Lattice gas on a chain with the infinite-range repulsion 1296/r⁴

Each site of an infinite chain holds at most one classical particle, and every pair at distance r costs V(r) = 1296/r⁴. Bound the least energy per site, E₀, over all configurations of density θ = 3/14, 3/11, 5/13, 7/16 or 7/11.

Bounds, including those on the terms of a sum, are rounded outwards (lower ones down, upper ones up). Values marked “about” are rounded to the nearest, and percentages come from the printed numbers.

Number the particles along the chain. The distance from one to its k-th successor is an integer with mean k/θ. If a potential U is convex, Jensen's inequality says that it costs least when that distance takes only the two nearest integers. Summing over k gives Hubbard's lower bound. Here V is convex, with second differences 1150, 865/16, 7.9486, …, so take U = V.

At θ = 3/14, k = 1 to 3 cost at least (U(4) + 2U(5))/3 = 3.0699, (2U(9) + U(10))/3 ≥ 0.17488 and U(14) ≥ 0.03373 per particle. Each further 3 in k adds 14 to the distances, and all those terms add at least 0.02052. The sum, times θ, gives E₀ ≥ 0.70693. Particles at ⌊k/θ⌋ repeat 10001000010000 and have just these distances, so they are a ground state, and the same series, rounded up, gives E₀ ≤ 0.70694. Allowing real distances k/θ would give about 0.63376, which is 10% below that, and keeping only k = 1 would give 0.65783, or 6.9% below. The bound has a kink in θ wherever k/θ is an integer r, so the chemical potential jumps by Σ r[V(r−1) − 2V(r) + V(r+1)], here over r = 14, 28, …, which is about 0.0509.

At θ = 3/11, k = 1 to 3 cost at least (U(3) + 2U(4))/3 ≥ 8.7083, (2U(7) + U(8))/3 ≥ 0.4653 and U(11) ≥ 0.0885 per particle. Each further 3 in k adds 11 to the distances, and all those terms add at least 0.0540. The sum, times θ, gives E₀ ≥ 2.5407. Particles at ⌊k/θ⌋ repeat 10010001000 and have just these distances, so they are a ground state, and the same series, rounded up, gives E₀ ≤ 2.5408. Allowing real distances k/θ would give about 2.1164, which is 17% below that, and keeping only k = 1 would give 2.3749, or 6.5% below. The jump in chemical potential is a sum over r = 11, 22, …, which is about 0.172.

At θ = 5/13, k = 1 to 5 cost at least (2U(2) + 3U(3))/5 = 42, (4U(5) + U(6))/5 ≥ 1.8588, (U(7) + 4U(8))/5 ≥ 0.3610, (3U(10) + 2U(11))/5 ≥ 0.1131 and U(13) ≥ 0.0453 per particle. Each further 5 in k adds 13 to the distances, and all those terms add at least 0.0562. The sum, times θ, gives E₀ ≥ 17.090. Particles at ⌊k/θ⌋ repeat 1010010100100 and have just these distances, so they are a ground state, and the same series, rounded up, gives E₀ ≤ 17.091. Allowing real distances k/θ would give about 11.806, which is 31% below that, and keeping only k = 1 would give 16.153, or 5.5% below. The jump in chemical potential is a sum over r = 13, 26, …, which is about 0.0739.

At θ = 7/16, k = 1 to 7 cost at least (5U(2) + 2U(3))/7 ≥ 62.4285, (3U(4) + 4U(5))/7 ≥ 3.3545, (U(6) + 6U(7))/7 ≥ 0.6055, (6U(9) + U(10))/7 ≥ 0.1878, (4U(11) + 3U(12))/7 ≥ 0.0773, (2U(13) + 5U(14))/7 ≥ 0.0370 and U(16) ≥ 0.0197 per particle. Each further 7 in k adds 16 to the distances, and all those terms add at least 0.0373. The sum, times θ, gives E₀ ≥ 29.202. Particles at ⌊k/θ⌋ repeat 1010101001010100 and have just these distances, so they are a ground state, and the same series, rounded up, gives E₀ ≤ 29.203. Allowing real distances k/θ would give about 22.483, which is 23% below that, and keeping only k = 1 would give 27.312, or 6.5% below. The jump in chemical potential is a sum over r = 16, 32, …, which is about 0.0260.

At θ = 7/11, k = 1 to 7 cost at least (3U(1) + 4U(2))/7 ≥ 601.714, (6U(3) + U(4))/7 ≥ 14.437, (2U(4) + 5U(5))/7 ≥ 2.927, (5U(6) + 2U(7))/7 ≥ 0.868, (U(7) + 6U(8))/7 ≥ 0.348, (4U(9) + 3U(10))/7 ≥ 0.168 and U(11) ≥ 0.088 per particle. Each further 7 in k adds 11 to the distances, and all those terms add at least 0.167. The sum, times θ, gives E₀ ≥ 395.00. Particles at ⌊k/θ⌋ repeat 11011011010 and have just these distances, so they are a ground state, and the same series, rounded up, gives E₀ ≤ 395.01. Allowing real distances k/θ would give about 146.38, which is 63% below that, and keeping only k = 1 would give 382.90, or 3.1% below. The jump in chemical potential is a sum over r = 11, 22, …, which is about 0.172.